Frustrated array of π junctions at offset charge 1/2 on the body-centred tetragonal lattice: moment bootstrap

On the infinite body-centred tetragonal lattice (square layers, each site above the centre of a square), each site has a phase θ and an integer charge n = −i∂/∂θ. A site has 4 in-plane bonds and 8 interlayer bonds. With ν = n − 1/2 and θ_ij = θ_i − θ_j,
H = ½ Σ ν_i² + 0.2 Σ_in-plane cos θ_ij + 0.05 Σ_interlayer cos θ_ij.
Bound the ground-state energy per site, e.

Bounds and proved ranges are rounded outwards (lower ends down, upper ends up). Gaps come from the rounded bounds.

A first lower bound is an uncertainty relation. Let C + iS = −0.2 Σ_in-plane exp i(θ − θ_j) − 0.05 Σ_interlayer exp i(θ − θ_j) around a site, so that C² + S² ≤ 1.44. For A = ν − i(1/2)S, A†A ≥ 0 reads ν² ≥ ½C − ¼S². A site's energy is at least ½ν² − ½C ≥ (1/8)C² − ¼C − 0.18, so e ≥ −0.305. Using instead ν² ≥ 1/4 and C ≤ 1.2 gives −0.475.

Trial states give the upper bounds −0.0177 from a mean-field product with ⟨n⟩ = 0.50 and |⟨exp iθ⟩| = 0.68; −0.0231 from a product of clusters of 4 sites.

The bootstrap works with the moments of a large periodic lattice's ground state, which stays a ground state when averaged over the space group, complex conjugation, the global phase and (θ, ν) → (−θ, −ν). Let 1 be a neighbour of site 0 across an in-plane bond and 2 be a neighbour across an interlayer bond, with a prime for another such neighbour, and average over the choices. Products are Weyl-ordered. Then
e = ½⟨ν²⟩ + 0.4⟨cos(θ₀ − θ₁)⟩ + 0.2⟨cos(θ₀ − θ₂)⟩.
Minimizing this under constraints that the ground state obeys gives a lower bound. For any operators O, the matrix ⟨O†O′⟩ is positive (positivity), and ⟨[H, O]⟩ = 0 (stationarity). As no O can lower the energy, the matrix G(O, O′) = ½⟨O†[H, O′] + O′†[H, O]⟩ is positive too (stability). For example,
⟨[H, ν₀ exp i(θ₀ − θ₁)]⟩ = 0.1 + 0.3⟨cos(θ₁ − θ₁′)⟩ + 0.2⟨cos(θ₁ − θ₂)⟩ − ⟨ν₀ν₁ cos(θ₀ − θ₁)⟩ + ⟨ν₀² cos(θ₀ − θ₁)⟩ − 0.1⟨cos(2θ₀ − 2θ₁)⟩ − 0.3⟨cos(2θ₀ − θ₁ − θ₁′)⟩ − 0.2⟨cos(2θ₀ − θ₁ − θ₂)⟩ = 0
⟨[H, ν₀ exp i(θ₀ − θ₂)]⟩ = 0.025 + 0.4⟨cos(θ₁ − θ₂)⟩ + 0.175⟨cos(θ₂ − θ₂′)⟩ − ⟨ν₀ν₂ cos(θ₀ − θ₂)⟩ + ⟨ν₀² cos(θ₀ − θ₂)⟩ − 0.025⟨cos(2θ₀ − 2θ₂)⟩ − 0.4⟨cos(2θ₀ − θ₁ − θ₂)⟩ − 0.175⟨cos(2θ₀ − θ₂ − θ₂′)⟩ = 0
G(ν, ν) = −0.4⟨cos(θ₀ − θ₁)⟩ − 0.2⟨cos(θ₀ − θ₂)⟩
G(exp(iθ), exp(iθ)) = 1/2
G(ν exp(iθ), ν exp(iθ)) = 1/8 + (3/2)⟨ν²⟩ − 0.4⟨cos(θ₀ − θ₁)⟩ − 0.2⟨cos(θ₀ − θ₂)⟩
G(exp(iθ), ν exp(iθ)) = 1/4 + ⟨ν²⟩

The first rung is positivity for the operators 1, ν₀, and ν_j and exp ±iθ_0j for the 12 neighbours j of site 0. Later rungs add stationarity and stability, which grow with the moments in use, and these groups of operators (not counting any that the first rung has):
phases (13 operators): exp iθ within one step
doubles (24 operators): exp 2iθ_ij on bonds at site 0
kicks (74 operators): exp iθ_i times 1, ν_i, ν_j or exp iθ_ij on the same bonds
currents (48 operators): ν_i exp ±iθ_ij there
integers: ⟨O†N(N − 1)O′⟩ is positive for phase factors O, as N = n₀ or n₀ + n_j is a whole number
Each dual certificate is checked in interval arithmetic. Its residual is controlled by a priori bounds from ⟨ν²⟩ ≤ 1.5, which holds because e is at most the energy of n = 0.

Each row keeps the earlier constraints. Where there was a choice, the first column shows the gap that each candidate would leave, and the best was taken. Gaps to −0.0231 are relative to the best trial state's gain over the state n = 0, which is 1/8 + 0.0231 = 0.1481.
gap if added | added | moments | largest matrix | e ≥ | gap | seconds (other candidates excluded)
– | first rung | 28 | 38 | −0.1381 | 78% | 0.03
phases 78%, doubles 60%, kicks 46%, currents 46%, integers 70%, stationarity 78%, stability 78% | kicks | 101 | 74 | −0.0908 | 46% | 0.1
phases 46%, doubles 46%, currents 46%, integers 36%, stationarity 45%, stability 46% | integers | 350 | 74 | −0.0770 | 36% | 0.3
phases 36%, doubles 36%, currents 29%, stationarity 33%, stability 34% | currents | 359 | 86 | −0.0666 | 29% | 0.3
phases 29%, doubles 28%, stationarity 28%, stability 29% | doubles | 370 | 110 | −0.0651 | 28% | 0.5
phases 28%, stationarity 28%, stability 28% | stationarity | 370 | 110 | −0.0647 | 28% | 0.5
phases 28%, stability 26% | stability | 1146 | 110 | −0.0611 | 26% | 10
– | phases | 1146 | 110 | −0.0611 | 26% | 8
The last rung has 89 stationarity equations. Its gap is 41% without integers, 31% without currents, 28% without stationarity, 28% without stability and still 26% without any one of doubles, kicks or phases.

Some optimal moments of the first and last rungs follow. They are uncertified, and quantities at an optimum use their unrounded values. Extremizing a moment on the last rung, with the energy held below the best trial state's, proves a range for it. A dash marks a first-rung moment that isn't in e, or a range that wasn't calculated.
moment | first rung | last rung | proved range
⟨ν²⟩ | 0.15 | 0.30 | 0.26 to 0.43
⟨cos(θ₀ − θ₁)⟩ | −0.51 | −0.52 | −0.60 to −0.33
⟨cos(θ₀ − θ₂)⟩ | −0.04 | −0.02 | −0.12 to 0.06
⟨ν₀ν₁⟩ | – | −0.067 | –
⟨cos(2θ₀ − 2θ₁)⟩ | – | 0.066 | –
At the last optimum, G(exp(iθ), ν exp(iθ))² ≤ G(exp(iθ), exp(iθ)) G(ν exp(iθ), ν exp(iθ)) reads 0.552² ≤ 0.500 × 0.790. In all, −0.0611 ≤ e ≤ −0.0231.

With kicks, integers, currents, doubles and stationarity added, at other Josephson couplings:
factor | e ≥ | trial state's e | ⟨ν²⟩
1/4 | 0.083 | 0.097 | 0.249 to 0.291
1/2 | 0.038 | 0.062 | 0.249 to 0.342
2 | −0.306 | −0.244 | 0.33 to 0.66
4 | −0.867 | −0.782 | 0.55 to 0.98